Is there a gap in a qutrit chain with the moves 01 ↔ 10 and 02 ↔ 11?

Each site of an infinite chain has the states |0⟩, |1⟩, |2⟩, and H = Σhᵢ, where hᵢ acts on 2 consecutive sites as 2P₁ + 2P₂ + P₃, with orthogonal projectors on
P₁: 3|01⟩ − 2|10⟩
P₂: 3|02⟩ − |11⟩
P₃: the span of |00⟩, |20⟩, |21⟩
Bound Δ, the infimum of the positive spectrum over all finite defects and domain walls between zero-energy states.

All bounds are rounded outwards (lower ones down, upper ones up). The percentage width comes from the printed bounds, as does the percentage after “at least”, which is rounded down.

The moves conserve the count N(1) + 2N(2). Up to period 3, the repeating pattern on which no term acts is 2.

Upper bounds. H maps a finite defect in such patterns only to other shapes and positions of it, and any positive level among these is at least Δ. A search of hundreds of defects for low levels gave these examples:
- …222 12120 222… and …222 121211 222… form a closed class, which stays in place. On it 5H = [[24,−3], [−3,16]]. Here the lowest level is 3.
- …222 120 222… and …222 1211 222… form a closed class, which stays in place. On it 5H = [[19,−3], [−3,11]]. Here the lowest level is 2.
- …222 1 222… cannot move. On it H = 1.

On 3 sites, h₁+h₂ splits the strings on which it acts into connected classes:
000 (and 1 more with this spectrum): 2
001 010 100: [[31,−12,0], [−12,26,−12], [0,−12,21]]/13, characteristic polynomial (x − 2)(169x² − 676x + 363), eigenvalues (26 − √313)/13, 2, (26 + √313)/13
002 011 020 101 110: [[182,−39,0,0,0], [−39,103,0,−60,0], [0,0,182,0,−39], [0,−60,0,130,−60], [0,0,−39,−60,53]]/65, characteristic polynomial 845x⁵ − 8450x⁴ + 30545x³ − 46718x² + 25337x − 1154, eigenvalues 0.0500, 1.07, 2.58, 2.99, …
012 021 102 111: [[90,0,−60,0], [0,182,0,−39], [−60,0,157,−39], [0,−39,−39,26]]/65, characteristic polynomial 325x⁴ − 2275x³ + 4892x² − 3041x + 162, eigenvalues 0.0587, 0.948, 2.87, 3.13
022 112: [[9,−3], [−3,1]]/5, eigenvalues 0, 2
120 (and 4 more with this spectrum): 1
201 210 (and 1 more with this spectrum): [[31,−12], [−12,21]]/13, eigenvalues 1, 3

A short certificate, checked exactly, is M = 0.4{h₂,h₃} + 0.6{h₃,h₄} + 0.2{h₁,h₃} + 0.8{h₂,h₄} + {h₁,h₄} + ΣᵢΣ_P aᵢ(P) g(P) Pᵢ ≥ 0, where h = Σg(P) P:
projector | g | a₁, a₂, a₃, a₄ | g − Σa
P₁ | 2 | 0.01, 0.35, 1.35, 0.07 | 0.22
P₂ | 2 | 0.5, 0.55, 0.6, 0.13 | 0.22
P₃ | 1 | 0.01, 0.5, 0.23, 0.04 | 0.22
The anticommutators have total weight 1 at each distance up to 3, as in H², and farther terms commute and have products ≥ 0. So the translates of M add up to at most H² − 0.22H, and Δ ≥ 0.22.

Lower bounds. Let εₘ be the least nonzero level of m consecutive terms with open ends. Terms more than 1 apart commute, so their products are ≥ 0, and ‖h‖ ≤ 2. Squaring the block and adding its translates, as Knabe did, then gives Δ ≥ (mεₘ − 2)/(m − 1), which no length below makes positive. More flexibly, a semidefinite program makes Σᵢⱼhᵢhⱼ/(m − |i − j|) − γΣhᵢ/m + Y⊗1 − 1⊗Y ≥ 0 on the block, where Y acts on the excited states of m − 1 terms, within each class of strings that they connect. Over all translates Y cancels and only distant products are missing, so H² ≥ γH and Δ ≥ γ.
m | largest matrix | εₘ ≥ | in the class of | unknowns in Y | γ | seconds
2 | 5 | 0.0500 | 002 | 5 | fails (≈ −0.41) | 0.02
3 | 12 | 0.0586 | 0122 | 45 | 0.309 | 0.1
4 | 30 | 0.0586 | 01222 | 254 | 0.477 | 0.3
5 | 76 | 0.0586 | 012222 | 1555 | 0.624 | 2
6 | 196 | 0.0586 | 0122222 | – | not run | 0.3

What mattered at m = 5. Each version of that inequality is limited by a worst block state (uncertified), whose products at distance 0, 1, … add up to about the best γ, in units of its energy. With Y = 0 it has 36, 64, ≈0, ≈0, ≈0% of its energy on successive terms, whereas Y forces equal shares.
version | % of its energy in the leading parts of h | products by distance | γ
Y = 0 | P₃: 63, P₂: 37, the rest: <1 | 1.371, −1.636, ≈0, ≈0, ≈0 | none
no products beyond distance 1 | P₃: 42, P₁: 36, P₂: 22 | 1.5804, −1.5744 | 0.00602
full | P₃: 63, P₂: 31, P₁: 6 | 1.373, −1.216, 0.217, 0.157, 0.093 | 0.624

So 0.624 ≤ Δ ≤ 1, a width of 38% of the upper bound. The level ε₆ ≤ 0.0587, with 33, 67, ≈0, ≈0, ≈0, ≈0% of its energy on successive terms, lies at least 90% below Δ: the ends put it inside the bulk gap.